# A lower bound from separate bonds, with squares for the couplings between them: two N–H σ bonds and one unpaired electron of H₂N···H···SH with H1 1.05 Å from N and 2.03 Å from S

The reacting complex H₂N···H···SH, with H1 1.05 Å from N and 2.03 Å from S, in a straight line. Bond lengths in Å: N–H4 1.01. We keep 5 electrons in 5 atom-centred combinations of ROHF/6-31G orbitals of the doublet, and freeze the other 22. They are 1 = sp(N→H4), 2 = s(H4), 3 = s(H1), 4 = sp(N→H1), 5 = p(S). Only the Coulomb integrals (pp|qq) and the larger exchange integrals (pq|pq) are kept, and the mean field of the others is included in h. Off-diagonal elements of h that are smaller than 20 millihartree are dropped.

H = Σ h_pq E_pq + ½ Σ (pq|rs) (E_pq E_rs − δ_qr E_ps), where E_pq = a†_p↑ a_q↑ + a†_p↓ a_q↓. It is defined by these rounded integrals, in units of 10 millihartree, with h_pq = h_qp and (pq|rs) = (qp|rs) = (rs|pq). Any others are zero.
h11 = −256, h22 = −174, h33 = −188, h44 = −254, h55 = −125, h12 = −43, h13 = −6, h14 = −12, h23 = −8, h24 = −5, h34 = −43, h35 = 14, h45 = −2
(11|11) = 92, (11|22) = 52, (11|33) = 40, (11|44) = 74, (11|55) = 17, (22|22) = 80, (22|33) = 28, (22|44) = 40, (22|55) = 15, (33|33) = 84, (33|44) = 52, (33|55) = 28, (44|44) = 91, (44|55) = 19, (55|55) = 49
(14|14) = 7

Proved bounds are rounded outwards, the gaps between them come from the printed numbers, and a number after “at most” is rounded up. Means, estimates and other approximate numbers below are rounded one at a time, so a list of them can miss its exact total in the last digit, and one that shows as zero may just be small. The bounds and gains that are used to compare choices come from unrounded coefficients, so a proof with rounded ones can differ from them. Choices that are combined are tuned again together, so their gains do not simply add.

The aim is to bound the lowest energy E of 5 electrons from below, while solving nothing larger than two orbitals. Write E12 for E_pq with p = 1 and q = 2, n1 = E11, T12 = E12 + E21, d1 = n1 (n1 − 1)/2 for double occupation, and |X|² = X†X.

An exchange integral K = (pq|pq) contributes −½ K n_p n_q − 2K S_p·S_q + K P_pq to H, where S_p is the spin in orbital p and P_pq = (E_pq² + E_qp²)/2 moves a pair. Between fragments, count its first term as part of the Coulomb repulsion.

## Choosing the fragments

Keep together pairs of orbitals that form bonds in the Hartree–Fock state, and give each fragment the number of electrons that it has there, rounded:
A: orbitals 1 and 2, joined by h12 = −43, with two electrons
B: orbitals 3 and 4, joined by h34 = −43, with two electrons
C: orbital 5, with one electron
Solving each bond in the mean field of the rest gives occupations near m = (1.2, 0.8, 0.8, 1.2, 1). The potential that these put on each orbital from the other fragments is (133.6, 85.4, 98.4, 135.6, 77.6). Measure each fragment's excess of electrons Q, and each bond's dipole D, from them:
QA = n1 + n2 − 2, QB = n3 + n4 − 2, QC = n5 − 1
DA = (n1 − n2)/2 − 0.2, DB = (n3 − n4)/2 + 0.2

Then, with the mean field's double counting as the constant,
H = −273.84 + HA + HB + HC + W − 6 T13 − 12 T14 − 8 T23 − 5 T24 + 14 T35 − 2 T45 − 14 S1·S4 + 7 P14
HA = −122.4 n1 − 88.6 n2 + 92 d1 + 80 d2 + 52 n1 n2 − 43 T12
HB = −89.6 n3 − 118.4 n4 + 84 d3 + 91 d4 + 52 n3 n4 − 43 T34
HC = −47.4 n5 + 49 d5
W = 44.625 QA QB + 16 QA QC − 21.25 QA DB + 23.5 QB QC + 21.25 QB DA + 2 QC DA + 9 QC DB − 18.5 DA DB

## A trial state

Each bond's lowest singlet comes from a 3 × 3 matrix. With the electrons created in the order of their orbitals, up before down, the fragments' states are close to
φA = 50|20⟩ + 46|↑↓⟩ − 46|↓↑⟩ + 29|02⟩, with ⟨HA⟩ ≈ −232.63 and ⟨DA²⟩ ≈ 0.39
φB = 31|20⟩ + 48|↑↓⟩ − 48|↓↑⟩ + 50|02⟩, with ⟨HB⟩ ≈ −228.48 and ⟨DB²⟩ ≈ 0.39
φC = |↑⟩, with ⟨HC⟩ ≈ −47.40
From the unrounded means, their product Φ has an energy of about −782.35. Mixing in a little of what the couplings do to it, in amounts that are tuned numerically with the whole of H, gives
ψ = (1 + 0.08 DA DB + 0.03 E13 + 0.04 E14 + 0.02 E23 + 0.01 E24 + 0.02 E31 + 0.02 E32 − 0.12 E35 + 0.03 E41 + 0.02 E42 + 0.06 E45 − 0.12 E53 − 0.05 E54) Φ
and summing exactly over its determinants shows that E ≤ −785.16.

## A first bound

Each T lies between −2 and 2, so the hops between fragments contribute at least −94. Each P_pq − 2 S_p·S_q is at least −1, as its two parts act on different occupations, so the exchange contributes at least −7. W has only cross terms, and since 2xy ≥ −x² − y², it becomes a sum of squares once enough of each Q² and D² is added. What is added is subtracted from that fragment's Hamiltonian. The amounts are tuned numerically. A Q² costs nothing so long as the fragment still prefers its own number of electrons, but a D² costs its mean value, so the tuning keeps those small.

Completing squares exactly, with the last Q eliminated, confirms that
W + 53.7 QA² + 52.8 QB² + 11.7 QC² + 12.4 DA² + 14.1 DB² ≥ 0.
Subtract from each fragment's Hamiltonian all the terms that were added for it to complete squares, and also μQ, with μ = −11, which changes nothing as the Q add up to zero. Its lowest levels with each number of electrons, rounded down, are then these.

| fragment | 0 | 1 | 2 | 3 | 4 |
| --- | --- | --- | --- | --- | --- |
| A | −237.30 | −219.15 | −237.70 | −216.62 | −235.30 |
| B | −233.77 | −216.43 | −234.26 | −210.15 | −222.77 |
| C | −22.70 | −47.40 | −46.50 | none | none |

Adding the lowest of each gives E ≥ −273.84 − 94 − 7 − 237.7 − 234.26 − 47.4 = −894.2.

The lower bound is at most 109.04 below the upper bound. Evaluating each nonnegative part in ψ shows where that slack lies.

| part | slack |
| --- | --- |
| the bound on the hops | 89.21 |
| the bound on the exchange | 7.00 |
| the quadratic form | 11.13 |
| fragment A, above its lowest level | 0.30 |
| fragment B, above its lowest level | 0.97 |
| fragment C, above its lowest level | 0.42 |
| rounding of the total and of the rows above | 0.01 |

## What to improve

The couplings lower the energy from Φ to ψ by only about 2.81, as they act at second order, while this bound pays for them at first order. The cure is to use squares whose large part gives zero on Φ.

For the hops, it may help to use each bond's bonding and antibonding orbitals, which are nearly full and nearly empty unless the bond is stretched. Name them after the bond, with a star for antibonding. Before normalizing, simple ones are
A = (4, 3) and A* = (3, −4) on orbitals 1 and 2, with ⟨nA*⟩ ≈ 0.02 in φA
B = (3, 4) and B* = (4, −3) on orbitals 3 and 4, with ⟨nB*⟩ ≈ 0.02 in φB
Between the normalized orbitals, the hops are
−15.84 T(A, B) − 0.12 T(A, B*) − 0.88 T(A*, B) + 4.16 T(A*, B*) + 6.8 T(B, 5) + 12.4 T(B*, 5)

With the best coefficients, better squares would gain this much (computed, not proved).

| better squares for | gain |
| --- | --- |
| the hops as they stand | 23.21 |
| the hops in terms of bonding and antibonding orbitals | 71.72 |
| the exchange | 5.64 |
| the dipoles | 10.18 |

Combined with the exchange and the dipoles, the two ways of treating the hops would gain about 43.34 and 88.35 in all, when tuned together. Treat the hops in terms of bonding and antibonding orbitals, the exchange and the dipoles.

Besides rounding, two things can make a proof fall short: its tuning leaves safety margins, and it doesn't split a coupling between two fragments if either unrounded part would be under a fifth of it.

## Squares for the hops that Pauli's principle blocks

A hop τ T between two nearly full orbitals p and q can hardly act. Summing over spin, |α a_p† − τ a_q†|²/α = τ T_pq + α (2 − n_p) + (τ²/α)(2 − n_q), in which both new terms nearly vanish on Φ. Between two nearly empty orbitals, use |α a_p + τ a_q|²/α in the same way. With α tuned, and rounding up,
−15.84 T(A, B) + 20.8(2 − nA) + 12.07(2 − nB) ≥ 0
4.16 T(A*, B*) + 5.08 nA* + 3.41 nB* ≥ 0

## Squares for the charge transfer

Let [Q > 0] and [Q < 0] project on too many and too few electrons in the fragment of orbital p. Removing an electron from p either starts from Q > 0 or ends at Q < 0, so, summing over spin,
|α a_p [Q > 0] + τ a_q|²/α + |α′ a_p† [Q < 0] − τ a_q†|²/α′ = τ T_pq + α n_p [Q > 0] + (τ²/α) n_q + α′ (2 − n_p) [Q < 0] + (τ²/α′)(2 − n_q).
The terms with α and α′ act only on ionized fragments, whose levels have room to come down. A hop's coefficient can be split into a part τ for each of its ends, to use the room in both fragments. With tuned values, and rounding up,
−0.12 T(A, B*) + 0.44 nA [QA > 0] + 0.04 nB* + 1.9(2 − nA) [QA < 0] + 0.01(2 − nB*) ≥ 0
−0.88 T(A*, B) + 10 nA* [QA > 0] + 0.08 nB + 5.3(2 − nA*) [QA < 0] + 0.15(2 − nB) ≥ 0
6.8 T(B, 5) + 11.9 nB [QB > 0] + 3.89 n5 + 15(2 − nB) [QB < 0] + 3.09(2 − n5) ≥ 0
4.6 T(B*, 5) + 11.2 nB* [QB > 0] + 1.89 n5 + 7.19(2 − nB*) [QB < 0] + 2.95(2 − n5) ≥ 0
7.8 T(B*, 5) + 5.8 n5 [QC > 0] + 10.5 nB* + 18.1(2 − n5) [QC < 0] + 3.37(2 − nB*) ≥ 0

## Squares for the exchange

The spin S_p of one orbital in a bond turns the bond's singlet into its triplet. So does the anti-Hermitian spin current S_pq − S_qp, where S_pq = ½ a_p† σ a_q with σ the Pauli matrices. A combination Y of the two annihilates the singlet if, apart from its sign, the current's coefficient is the covalent amplitude divided by the sum of the ionic ones. Rounding that gives
Y1 = S1 − 0.58(S12 − S21)

For a spin S_r in another fragment, summing over components, |α Y_p + ½ τ S_r|²/α = τ S_p·S_r + α |Y_p|² + (τ²/4α) S_r², and α can grow until an excited level of p's fragment comes down to its ground state. With tuned values, and rounding up,
−14 S1·S4 + 20.7|Y1|² + 2.37 S4² ≥ 0

Removing a pair from orbital p, with b_p = a_p↓ a_p↑, either starts from Q > 0 in its fragment or ends at Q < −1. With brackets for the projectors on these, and e_p = 1 − n_p + d_p for an empty orbital, the squares |α b_p [Q > 0] + τ b_q|²/α + |α′ b_p† [Q < −1] + τ b_q†|²/α′ give, after rounding up,
7 P14 + 35 d1 [QA > 0] + 1.4 d4 + 48 e1 [QA < −1] + 1.03 e4 ≥ 0

## Squares for the dispersion

Give half of each product of two dipoles to each of its bonds. The terms of W with a dipole are then Σ D V, where the fields are
VA = 21.25 QB + 2 QC − 9.25 DB
VB = −21.25 QA + 9 QC − 9.25 DA
D doesn't vanish on a bond's state φ, but the anti-Hermitian current E_pq − E_qp excites φ in nearly the same way. So R = D + y (E_pq − E_qp) nearly annihilates it, when y minimizes the length of Rφ:
RA = DA − 0.41(E12 − E21), with ⟨|RA|²⟩ ≈ 0.002 in φA
RB = DB − 0.41(E34 − E43), with ⟨|RB|²⟩ ≈ 0.001 in φB
The current drops out of the cross term of the square w |R + V/2w|² = w |R|² + D V + V²/4w, because it commutes with V. That replaces D V by −V²/4w, a polarization energy, and subtracts w |R|² from the bond's Hamiltonian. So w can grow until that brings one of the bond's other levels down to φ. Tuning all the coefficients together gives w = 36.4 for A and w = 37.1 for B. What is left of W is its terms with two Q, which we call W′.

## The improved bound

Completing squares exactly, with the last Q eliminated, confirms that
W′ − VA²/145.6 − VB²/148.4 + 26.5 QA² + 28 QB² + 0.3 QC² + 1.4 DA² + 2 DB² ≥ 0.
Subtract from each fragment's Hamiltonian all the terms that were added for it to complete squares, and also μQ, with μ = −10.3, which changes nothing as the Q add up to zero. Its lowest levels with each number of electrons, rounded down, are then these.

| fragment | 0 | 1 | 2 | 3 | 4 |
| --- | --- | --- | --- | --- | --- |
| A | −232.12 | −233.14 | −234.47 | −232.32 | −194.96 |
| B | −210.78 | −238.39 | −238.67 | −238.09 | −201.63 |
| C | −58.88 | −59.22 | −58.96 | none | none |

Adding the lowest of each gives E ≥ −273.84 − 234.47 − 238.67 − 59.22 = −806.2.

The lower bound is at most 21.04 below the upper bound. Evaluating each nonnegative part in ψ shows where that slack lies.

| part | slack |
| --- | --- |
| the squares for T(A, B) | 0.73 |
| the squares for T(A, B*) | 0.02 |
| the squares for T(A*, B) | 0.12 |
| the squares for T(A*, B*) | 0.24 |
| the squares for T(B, 5) | 6.14 |
| the squares for T(B*, 5) | 9.73 |
| the squares for S1·S4 | 1.01 |
| the squares for P14 | 0.57 |
| the square with RA | 0.20 |
| the square with RB | 0.14 |
| the quadratic form | 0.93 |
| fragment A, above its lowest level | 0.79 |
| fragment B, above its lowest level | 0.40 |
| fragment C, above its lowest level | 0.01 |
| rounding of the total and of the rows above | 0.01 |

## Result

So −806.20 ≤ E ≤ −785.16 is proved for this Hamiltonian. The window is 21.04 wide (about 210 millihartree). Diagonalizing in floating point gives E ≈ −785.60, which isn't part of the proof.

# The same method for 5 electrons in 5 orbitals of H₂N···H···SH with H1 1.41 Å from N and 1.44 Å from S

The reacting complex H₂N···H···SH, with H1 1.41 Å from N and 1.44 Å from S, in a straight line. Bond lengths in Å: N–H4 1.01. We keep 5 electrons in 5 atom-centred combinations of ROHF/6-31G orbitals of the doublet, and freeze the other 22. They are 1 = sp(N→H4), 2 = s(H4), 3 = s(H1), 4 = sp(S→H1), 5 = p(N). Only the Coulomb integrals (pp|qq) and the larger exchange integrals (pq|pq) are kept, and the mean field of the others is included in h. Off-diagonal elements of h that are smaller than 20 millihartree are dropped.

H = Σ h_pq E_pq + ½ Σ (pq|rs) (E_pq E_rs − δ_qr E_ps), where E_pq = a†_p↑ a_q↑ + a†_p↓ a_q↓. It is defined by these rounded integrals, in units of 10 millihartree, with h_pq = h_qp and (pq|rs) = (qp|rs) = (rs|pq). Any others are zero.
h11 = −252, h22 = −177, h33 = −179, h44 = −150, h55 = −225, h12 = −43, h14 = −2, h23 = −3, h34 = −33, h35 = 18
(11|11) = 93, (11|22) = 52, (11|33) = 36, (11|44) = 21, (11|55) = 70, (22|22) = 81, (22|33) = 26, (22|44) = 17, (22|55) = 40, (33|33) = 83, (33|44) = 41, (33|55) = 38, (44|44) = 56, (44|55) = 22, (55|55) = 70
(15|15) = 7

The aim is to bound the lowest energy E of 5 electrons from below, while solving nothing larger than two orbitals.

## Choosing the fragments

Keep together pairs of orbitals that form bonds in the Hartree–Fock state, and give each fragment the number of electrons that it has there, rounded:
A: orbitals 1 and 2, joined by h12 = −43, with two electrons
B: orbitals 3 and 4, joined by h34 = −33, with two electrons
C: orbital 5, with one electron
Solving each bond in the mean field of the rest gives occupations near m = (1.2, 0.8, 0.8, 1.2, 1). The potential that these put on each orbital from the other fragments is (120.5, 81.2, 102, 60.8, 168.6). Measure each fragment's excess of electrons Q, and each bond's dipole D, from them:
QA = n1 + n2 − 2, QB = n3 + n4 − 2, QC = n5 − 1
DA = (n1 − n2)/2 − 0.2, DB = (n3 − n4)/2 + 0.2

Then, with the mean field's double counting as the constant,
H = −266.36 + HA + HB + HC + W − 2 T14 − 3 T23 + 18 T35 − 14 S1·S5 + 7 P15
HA = −131.5 n1 − 95.8 n2 + 93 d1 + 81 d2 + 52 n1 n2 − 43 T12
HB = −77 n3 − 89.2 n4 + 83 d3 + 56 d4 + 41 n3 n4 − 33 T34
HC = −56.4 n5 + 70 d5
W = 25 QA QB + 53.25 QA QC + 12 QA DB + 30 QB QC + 7 QB DA + 26.5 QC DA + 16 QC DB + 6 DA DB

## A trial state

Each bond's lowest singlet comes from a 3 × 3 matrix. With the electrons created in the order of their orbitals, up before down, the fragments' states are close to
φA = 50|20⟩ + 46|↑↓⟩ − 46|↓↑⟩ + 28|02⟩, with ⟨HA⟩ ≈ −248.90 and ⟨DA²⟩ ≈ 0.39
φB = 27|20⟩ + 45|↑↓⟩ − 45|↓↑⟩ + 50|02⟩, with ⟨HB⟩ ≈ −181.65 and ⟨DB²⟩ ≈ 0.39
φC = |↑⟩, with ⟨HC⟩ ≈ −56.40
From the unrounded means, their product Φ has an energy of about −753.31. Mixing in a little of what the couplings do to it, in amounts that are tuned numerically with the whole of H, gives
ψ = (1 − 0.03 DA DB − 0.15 E35 + 0.1 E45 − 0.18 E53 − 0.11 E54) Φ
and summing exactly over its determinants shows that E ≤ −758.16.

## A first bound

Each T lies between −2 and 2, so the hops between fragments contribute at least −46. Each P_pq − 2 S_p·S_q is at least −1, as its two parts act on different occupations, so the exchange contributes at least −7.

Completing squares exactly, with the last Q eliminated, confirms that
W + 51.8 QA² + 22.7 QB² + 34.6 QC² + 7.5 DA² + 2.4 DB² ≥ 0.
Subtract from each fragment's Hamiltonian all the terms that were added for it to complete squares, and also μQ, with μ = −21, which changes nothing as the Q add up to zero. Its lowest levels with each number of electrons, rounded down, are then these.

| fragment | 0 | 1 | 2 | 3 | 4 |
| --- | --- | --- | --- | --- | --- |
| A | −249.50 | −234.63 | −251.91 | −227.16 | −238.10 |
| B | −132.90 | −160.98 | −182.58 | −138.34 | −78.30 |
| C | −55.60 | −56.40 | −56.40 | none | none |

Adding the lowest of each gives E ≥ −266.36 − 46 − 7 − 251.91 − 182.58 − 56.4 = −810.25.

The lower bound is at most 52.09 below the upper bound.

| part | slack |
| --- | --- |
| the bound on the hops | 37.22 |
| the bound on the exchange | 7.00 |
| the quadratic form | 5.53 |
| fragment A, above its lowest level | 0.13 |
| fragment B, above its lowest level | 2.18 |
| fragment C, above its lowest level | 0.02 |
| rounding of the total and of the rows above | 0.01 |

## What to improve

The couplings lower the energy from Φ to ψ by only about 4.85, as they act at second order, while this bound pays for them at first order.

For the hops, it may help to use each bond's bonding and antibonding orbitals, which are nearly full and nearly empty unless the bond is stretched. Before normalizing, simple ones are
A = (4, 3) and A* = (3, −4) on orbitals 1 and 2, with ⟨nA*⟩ ≈ 0.02 in φA
B = (3, 4) and B* = (4, −3) on orbitals 3 and 4, with ⟨nB*⟩ ≈ 0.02 in φB
Between the normalized orbitals, the hops are
−2.36 T(A, B) − 0.48 T(A, B*) + 0.48 T(A*, B) + 2.64 T(A*, B*) + 10.8 T(B, 5) + 14.4 T(B*, 5)

With the best coefficients, better squares would gain this much (computed, not proved).

| better squares for | gain |
| --- | --- |
| the hops as they stand | 18.25 |
| the hops in terms of bonding and antibonding orbitals | 2.18 |
| the exchange | 5.77 |
| the dipoles | 3.57 |

Combined with the exchange and the dipoles, the two ways of treating the hops would gain about 33.32 and 19.45 in all, when tuned together. Treat the hops as they stand, the exchange and the dipoles.

## Squares for the charge transfer

With tuned values, and rounding up,
−2 T14 + 9.6 n1 [QA > 0] + 0.42 n4 + 8(2 − n1) [QA < 0] + 0.5(2 − n4) ≥ 0
−3 T23 + 11 n2 [QA > 0] + 0.82 n3 + 11(2 − n2) [QA < 0] + 0.82(2 − n3) ≥ 0
18 T35 + 42.6 n3 [QB > 0] + 7.61 n5 + 26.8(2 − n3) [QB < 0] + 12.09(2 − n5) ≥ 0

## Squares for the exchange

The spin S_p of one orbital in a bond turns the bond's singlet into its triplet. So does the anti-Hermitian spin current S_pq − S_qp, where S_pq = ½ a_p† σ a_q with σ the Pauli matrices. A combination Y of the two annihilates the singlet if, apart from its sign, the current's coefficient is the covalent amplitude divided by the sum of the ionic ones. Rounding that gives
Y1 = S1 − 0.59(S12 − S21)

With tuned values, and rounding up,
−14 S1·S5 + 28.8|Y1|² + 1.71 S5² ≥ 0

Removing a pair from orbital p, with b_p = a_p↓ a_p↑, either starts from Q > 0 in its fragment or ends at Q < −1. With brackets for the projectors on these, and e_p = 1 − n_p + d_p for an empty orbital, the squares |α b_p [Q > 0] + τ b_q|²/α + |α′ b_p† [Q < −1] + τ b_q†|²/α′ give
7 P15 + 18.3 d1 [QA > 0] + 2.68 d5 + 70 e1 [QA < −1] + 0.7 e5 ≥ 0

## Squares for the dispersion

The terms of W with a dipole are then Σ D V, where the fields are
VA = 7 QB + 26.5 QC + 3 DB
VB = 12 QA + 16 QC + 3 DA
D doesn't vanish on a bond's state φ, but the anti-Hermitian current E_pq − E_qp excites φ in nearly the same way. So R = D + y (E_pq − E_qp) nearly annihilates it, when y minimizes the length of Rφ:
RA = DA − 0.4(E12 − E21), with ⟨|RA|²⟩ ≈ 0.003 in φA
RB = DB − 0.4(E34 − E43), with ⟨|RB|²⟩ ≈ 0.004 in φB
Tuning all the coefficients together gives w = 37.8 for A and w = 29.4 for B.

## The improved bound

Completing squares exactly, with the last Q eliminated, confirms that
W′ − VA²/151.2 − VB²/117.6 + 25.3 QA² + 1.8 QB² + 34.2 QC² + 0.5 DA² + 0.3 DB² ≥ 0.
Subtract from each fragment's Hamiltonian all the terms that were added for it to complete squares, and also μQ, with μ = −18, which changes nothing as the Q add up to zero. Its lowest levels with each number of electrons, rounded down, are then these.

| fragment | 0 | 1 | 2 | 3 | 4 |
| --- | --- | --- | --- | --- | --- |
| A | −246.74 | −248.04 | −249.25 | −248.03 | −198.84 |
| B | −100.63 | −184.20 | −184.54 | −183.93 | −89.47 |
| C | −77.08 | −77.39 | −76.90 | none | none |

Adding the lowest of each gives E ≥ −266.36 − 249.25 − 184.54 − 77.39 = −777.54.

The lower bound is at most 19.38 below the upper bound.

| part | slack |
| --- | --- |
| the squares for T14 | 0.90 |
| the squares for T23 | 1.64 |
| the squares for T35 | 14.25 |
| the squares for S1·S5 | 1.20 |
| the squares for P15 | 0.12 |
| the square with RA | 0.28 |
| the square with RB | 0.27 |
| the quadratic form | 0.34 |
| fragment A, above its lowest level | 0.06 |
| fragment B, above its lowest level | 0.29 |
| fragment C, above its lowest level | 0.03 |

## Result

So −777.54 ≤ E ≤ −758.16 is proved for this Hamiltonian. The window is 19.38 wide (about 194 millihartree). Diagonalizing in floating point gives E ≈ −759.25, which isn't part of the proof.

# The same method for 5 electrons in 5 orbitals of H₂N···H···SH with H1 2.30 Å from N and 1.33 Å from S

The reacting complex H₂N···H···SH, with H1 2.30 Å from N and 1.33 Å from S, in a straight line. Bond lengths in Å: N–H4 1.01. We keep 5 electrons in 5 atom-centred combinations of ROHF/6-31G orbitals of the doublet, and freeze the other 22. They are 1 = sp(N→H4), 2 = s(H4), 3 = s(H1), 4 = sp(S→H1), 5 = p(N). Only the Coulomb integrals (pp|qq) and the larger exchange integrals (pq|pq) are kept, and the mean field of the others is included in h. Off-diagonal elements of h that are smaller than 20 millihartree are dropped.

H = Σ h_pq E_pq + ½ Σ (pq|rs) (E_pq E_rs − δ_qr E_ps), where E_pq = a†_p↑ a_q↑ + a†_p↓ a_q↓. It is defined by these rounded integrals, in units of 10 millihartree, with h_pq = h_qp and (pq|rs) = (qp|rs) = (rs|pq). Any others are zero.
h11 = −230, h22 = −165, h33 = −160, h44 = −138, h55 = −202, h12 = −44, h34 = −34, h35 = 5, h45 = −2
(11|11) = 93, (11|22) = 52, (11|33) = 23, (11|44) = 15, (11|55) = 69, (22|22) = 80, (22|33) = 19, (22|44) = 14, (22|55) = 40, (33|33) = 82, (33|44) = 42, (33|55) = 24, (44|44) = 59, (44|55) = 16, (55|55) = 68
(15|15) = 7

The aim is to bound the lowest energy E of 5 electrons from below, while solving nothing larger than two orbitals.

## Choosing the fragments

Keep together pairs of orbitals that form bonds in the Hartree–Fock state, and give each fragment the number of electrons that it has there, rounded:
A: orbitals 1 and 2, joined by h12 = −44, with two electrons
B: orbitals 3 and 4, joined by h34 = −34, with two electrons
C: orbital 5, with one electron
Solving each bond in the mean field of the rest gives occupations near m = (1.2, 0.8, 0.9, 1.1, 1). The potential that these put on each orbital from the other fragments is (102.7, 72.5, 66.8, 45.2, 149.8). Measure each fragment's excess of electrons Q, and each bond's dipole D, from them:
QA = n1 + n2 − 2, QB = n3 + n4 − 2, QC = n5 − 1
DA = (n1 − n2)/2 − 0.2, DB = (n3 − n4)/2 + 0.1

Then, with the mean field's double counting as the constant,
H = −220.44 + HA + HB + HC + W + 5 T35 − 2 T45 − 14 S1·S5 + 7 P15
HA = −127.3 n1 − 92.5 n2 + 93 d1 + 80 d2 + 52 n1 n2 − 44 T12
HB = −93.2 n3 − 92.8 n4 + 82 d3 + 59 d4 + 42 n3 n4 − 34 T34
HC = −52.2 n5 + 68 d5
W = 17.75 QA QB + 52.75 QA QC + 6.5 QA DB + 20 QB QC + 2.5 QB DA + 25.5 QC DA + 8 QC DB + 3 DA DB

## A trial state

Each bond's lowest singlet comes from a 3 × 3 matrix. With the electrons created in the order of their orbitals, up before down, the fragments' states are close to
φA = 50|20⟩ + 46|↑↓⟩ − 46|↓↑⟩ + 30|02⟩, with ⟨HA⟩ ≈ −243.23 and ⟨DA²⟩ ≈ 0.40
φB = 36|20⟩ + 50|↑↓⟩ − 50|↓↑⟩ + 46|02⟩, with ⟨HB⟩ ≈ −199.81 and ⟨DB²⟩ ≈ 0.40
φC = |↑⟩, with ⟨HC⟩ ≈ −52.20
From the unrounded means, their product Φ has an energy of about −715.68. Mixing in a little of what the couplings do to it, in amounts that are tuned numerically with the whole of H, gives
ψ = (1 − 0.05 E35 + 0.05 E45 − 0.03 E53) Φ
and summing exactly over its determinants shows that E ≤ −716.07.

## A first bound

Each T lies between −2 and 2, so the hops between fragments contribute at least −14. Each P_pq − 2 S_p·S_q is at least −1, as its two parts act on different occupations, so the exchange contributes at least −7.

Completing squares exactly, with the last Q eliminated, confirms that
W + 52 QA² + 40.6 QB² + 33.6 QC² + 7.1 DA² + 0.9 DB² ≥ 0.
Subtract from each fragment's Hamiltonian all the terms that were added for it to complete squares, and also μQ, with μ = −18, which changes nothing as the Q add up to zero. Its lowest levels with each number of electrons, rounded down, are then these.

| fragment | 0 | 1 | 2 | 3 | 4 |
| --- | --- | --- | --- | --- | --- |
| A | −244.29 | −228.78 | −246.10 | −220.27 | −230.89 |
| B | −198.41 | −185.84 | −200.17 | −183.14 | −189.41 |
| C | −51.60 | −52.20 | −52.00 | none | none |

Adding the lowest of each gives E ≥ −220.44 − 14 − 7 − 246.1 − 200.17 − 52.2 = −739.91.

The lower bound is at most 23.84 below the upper bound.

| part | slack |
| --- | --- |
| the bound on the hops | 13.22 |
| the bound on the exchange | 7.00 |
| the quadratic form | 3.49 |
| fragment A, above its lowest level | 0.02 |
| fragment B, above its lowest level | 0.10 |
| fragment C, above its lowest level | 0.00 |
| rounding of the total and of the rows above | 0.01 |

## What to improve

The couplings lower the energy from Φ to ψ by only about 0.39, as they act at second order, while this bound pays for them at first order.

For the hops, it may help to use each bond's bonding and antibonding orbitals, which are nearly full and nearly empty unless the bond is stretched. Before normalizing, simple ones are
A = (4, 3) and A* = (3, −4) on orbitals 1 and 2, with ⟨nA*⟩ ≈ 0.02 in φA
B = (1, 1) and B* = (1, −1) on orbitals 3 and 4, with ⟨nB*⟩ ≈ 0.03 in φB
Between the normalized orbitals, the hops are
(3/√2) T(B, 5) + (7/√2) T(B*, 5)

With the best coefficients, better squares would gain this much (computed, not proved).

| better squares for | gain |
| --- | --- |
| the hops as they stand | 10.22 |
| the hops in terms of bonding and antibonding orbitals | 10.17 |
| the exchange | 5.78 |
| the dipoles | 3.05 |

Combined with the exchange and the dipoles, the two ways of treating the hops would gain about 20.81 and 20.87 in all, when tuned together. Treat the hops in terms of bonding and antibonding orbitals, the exchange and the dipoles.

## Squares for the charge transfer

With tuned values, and rounding up,
(3/√2) T(B, 5) + 10 nB [QB > 0] + 0.45 n5 + 12(2 − nB) [QB < 0] + 0.38(2 − n5) ≥ 0
(7/√2) T(B*, 5) + 34 nB* [QB > 0] + 0.73 n5 + 20(2 − nB*) [QB < 0] + 1.23(2 − n5) ≥ 0

## Squares for the exchange

The spin S_p of one orbital in a bond turns the bond's singlet into its triplet. So does the anti-Hermitian spin current S_pq − S_qp, where S_pq = ½ a_p† σ a_q with σ the Pauli matrices. A combination Y of the two annihilates the singlet if, apart from its sign, the current's coefficient is the covalent amplitude divided by the sum of the ionic ones. Rounding that gives
Y1 = S1 − 0.58(S12 − S21)

With tuned values, and rounding up,
−14 S1·S5 + 61|Y1|² + 0.81 S5² ≥ 0

Removing a pair from orbital p, with b_p = a_p↓ a_p↑, either starts from Q > 0 in its fragment or ends at Q < −1. With brackets for the projectors on these, and e_p = 1 − n_p + d_p for an empty orbital, the squares |α b_p [Q > 0] + τ b_q|²/α + |α′ b_p† [Q < −1] + τ b_q†|²/α′ give
7 P15 + 57 d1 [QA > 0] + 0.86 d5 + 89 e1 [QA < −1] + 0.56 e5 ≥ 0

## Squares for the dispersion

The terms of W with a dipole are then Σ D V, where the fields are
VA = 2.5 QB + 25.5 QC + 1.5 DB
VB = 6.5 QA + 8 QC + 1.5 DA
D doesn't vanish on a bond's state φ, but the anti-Hermitian current E_pq − E_qp excites φ in nearly the same way. So R = D + y (E_pq − E_qp) nearly annihilates it, when y minimizes the length of Rφ:
RA = DA − 0.42(E12 − E21), with ⟨|RA|²⟩ ≈ 0.001 in φA
RB = DB − 0.41(E34 − E43), with ⟨|RB|²⟩ ≈ 0.000 in φB
Tuning all the coefficients together gives w = 24.5 for A and w = 16.4 for B.

## The improved bound

Completing squares exactly, with the last Q eliminated, confirms that
W′ − VA²/98 − VB²/65.6 + 29 QA² + 33.6 QC² + 0.1 DA² + 0.2 DB² ≥ 0.
Subtract from each fragment's Hamiltonian all the terms that were added for it to complete squares, and also μQ, with μ = −18, which changes nothing as the Q add up to zero. Its lowest levels with each number of electrons, rounded down, are then these.

| fragment | 0 | 1 | 2 | 3 | 4 |
| --- | --- | --- | --- | --- | --- |
| A | −241.99 | −242.70 | −243.37 | −242.07 | −196.59 |
| B | −100.17 | −197.41 | −199.91 | −197.64 | −115.17 |
| C | −55.38 | −55.60 | −55.22 | none | none |

Adding the lowest of each gives E ≥ −220.44 − 243.37 − 199.91 − 55.6 = −719.32.

The lower bound is at most 3.25 below the upper bound.

| part | slack |
| --- | --- |
| the squares for T(B, 5) | 0.83 |
| the squares for T(B*, 5) | 1.47 |
| the squares for S1·S5 | 0.61 |
| the squares for P15 | 0.00 |
| the square with RA | 0.07 |
| the square with RB | 0.03 |
| the quadratic form | 0.13 |
| fragment A, above its lowest level | 0.07 |
| fragment B, above its lowest level | 0.04 |
| fragment C, above its lowest level | 0.00 |

## Result

So −719.32 ≤ E ≤ −716.07 is proved for this Hamiltonian. The window is 3.25 wide (about 33 millihartree). Diagonalizing in floating point gives E ≈ −716.35, which isn't part of the proof.